Ground-space overlaps and the gap of an isotropic spin-½ ladder with an exact ground state

On an infinite chain with the rung singlet |s⟩ and the rung triplets |+⟩, |0⟩, |−⟩, Ω has amplitudes ⋯A(s₁)A(s₂)⋯, where
A(s) = [[5,0], [0,5]]
A(+) = [[0,2], [0,0]]
A(0) = [[1,0], [0,−1]]
A(−) = [[0,0], [−1,0]]
In H = Σhᵢ, each h projects 2 adjacent sites on the kernel of their density matrix in Ω. Bound the bulk gap Δ.

All bounds are rounded outwards (lower ones down, upper ones up). Percentages come from the printed bounds.

The entries of A(s₁)A(s₂) give the 2-site states that occur in Ω:
(1,1): 25|ss⟩ + 5|s0⟩ − 2|+−⟩ + 5|0s⟩ + |00⟩
(1,2): 10|s+⟩ + 10|+s⟩ − 2|+0⟩ + 2|0+⟩
(2,1): −5|s−⟩ + |0−⟩ − 5|−s⟩ − |−0⟩
(2,2): 25|ss⟩ − 5|s0⟩ − 5|0s⟩ + |00⟩ − 2|−+⟩
They span 4 of 16 dimensions. Products of length 1 span all 2×2 matrices and 2 sites have exactly 4 zero-energy states. So on any longer stretch those differ only by their end indices, and Ω is the infinite chain's only one.

Lower bounds. Let εₘ be the least nonzero level of m consecutive terms with open ends. Terms more than 1 apart commute, so their products are ≥ 0, and ‖h‖ ≤ 1. Squaring the block and adding its translates, as Knabe did, then gives Δ ≥ (mεₘ − 1)/(m − 1), which no length below makes positive. A semidefinite program also finds a γ for which H² − γH splits into positive m-term pieces and positive distant products, so Δ ≥ γ.
m | largest matrix | εₘ ≥ | unknowns in the program | γ | seconds
2 | 20 | 0.4855 | 24 | fails (≈ −0.0070) | 0.03
3 | 70 | 0.2795 | 425 | fails (≈ −0.0014) | 0.3
4 | 252 | 0.1804 | 6312 | 0.00153 | 49
5 | 924 | 0.1261 | – | not run | 2

The transfer map E(X) = ΣA(s)XA(s)ᵀ is [[26,4], [1,26]] on X₁₁,X₂₂ and 24 on X₁₂ (likewise transposed). From (x − 24)³(x − 28) = 0 its top eigenvalue is λ = 28, with left eigenvector L = diag(1, 2) and right R = diag(2, 1). The next in modulus is 24, so the correlation length is 6.49.

Inner products of n-site ground states are entries of Eⁿ, here block by block:
E²: [[680,208], [52,680]]; 576
E³: [[17888,8128], [2032,17888]]; 13824
They fix δ = ‖G_XY G_YZ − G_XYZ‖, where G projects on the zero-energy states of adjacent stretches X, Y, Z. Following Fannes, Nachtergaele and Werner, cover the chain by blocks XY of m terms, s = |X| = |Z| sites apart. Each is at least εₘ(1 − G), and those projectors add up to an operator with gap at least 1 − 2δ. Averaging over the s placements gives Δ ≥ (s/m)εₘ(1 − 2δ):
2+1+2 sites: δ ≤ 0.682, no bound
2+2+2 sites: δ ≤ 0.519, no bound
3+2+3 sites: δ ≤ 0.613, no bound
3+3+3 sites: δ ≤ 0.51, no bound
Longer blocks need no diagonalization, as H_XYZ ≥ (H_XY + H_YZ)/2 has at least (1 − δ)/2 times the gap of its parts. On 3+3+3 sites δ ≤ 0.51, so ε₈ ≥ 0.0308. On 4+5+4 sites δ ≤ 0.425, so ε₁₂ ≥ 0.00885. On 6+7+6 sites δ ≤ 0.37, so ε₁₈ ≥ 0.00278. Then 10+9+10 sites have δ ≤ 0.294, so Δ ≥ (10/18)·0.00278·0.412 ≥ 0.000636.
Nachtergaele's martingale method instead sorts an excitation by the leftmost site Z at which it leaves the ground space. If YZ has n sites and m terms, X is infinite and δ√n < 1, then Δ ≥ εₘ(1 − δ√n)²/m:
∞+2+1 sites: δ ≤ 0.508, δ√3 ≤ 0.88, Δ ≥ 0.4855·0.12²/2 ≥ 0.00349
∞+3+1 sites: δ ≤ 0.41, δ√4 ≤ 0.82, Δ ≥ 0.2795·0.18²/3 ≥ 0.00301
∞+4+1 sites: δ ≤ 0.341, δ√5 ≤ 0.763, Δ ≥ 0.1804·0.237²/4 ≥ 0.00253
∞+5+1 sites: δ ≤ 0.288, δ√6 ≤ 0.706, Δ ≥ 0.1261·0.294²/5 ≥ 0.00217

One site has density matrix [[25,0,0,0], [0,1,0,0], [0,0,1,0], [0,0,0,1]]/28. A single mode Σₓe^(ikx)(Oₓ − ⟨O⟩)Ω is orthogonal to Ω, so Δ is at most its energy f/S, where f and S are the Fourier sums over all x of ⟨O₀†HOₓ⟩ and of the connected Cₓ = ⟨O₀†Oₓ⟩. Leaving out each O that repeats a bound:
O | ⟨O⟩ | C₀, C₁, C₂ | f | k | S | Δ ≤
Sᶻ | 0 | 1/14, −1/196, −3/686 | 0.0763 − 0.0763 cos k | π/3 | 13/172 | 0.505
|s⟩⟨s| | 25/28 | 75/784, 0, 0 | 0.107 − 0.0844 cos k | 0 | 75/784 | 0.237
|s⟩⟨+| | 0 | 1/28, 25/784, 75/2744 | 0.00428 + (25/16328) cos k | 0 | 27/56 | 0.0121
|+⟩⟨s| | 0 | 25/28, 25/784, 75/2744 | 1.017 − 0.7004 cos k | 0 | 75/56 | 0.237
|+⟩⟨+| | 1/28 | 27/784, −1/784, −3/2744 | 0.03816 − (13/392) cos k | 0 | 13/784 | 0.302
|+⟩⟨0| | 0 | 1/28, −1/784, −3/2744 | 32535/800072 − (26569/800072) cos k | 0 | 1/56 | 38/91
|0⟩⟨0| | 1/28 | 27/784, 0, 0 | 0.04067 − 0.02821 cos k | 0 | 27/784 | 0.362
Optimizing a plane wave of one tensor that replaces the A's on 1, 2, 3, 4 sites (12, 48, 192, 768 parameters, 5 s) gives Δ ≤ 0.0117, 0.0116, 0.0115, 0.0114 at k = 0.

So 0.00349 ≤ Δ ≤ 0.0114, a width of 69% of the upper bound. Overlapping blocks reach 5.6% of the upper bound, and the martingale method 31%.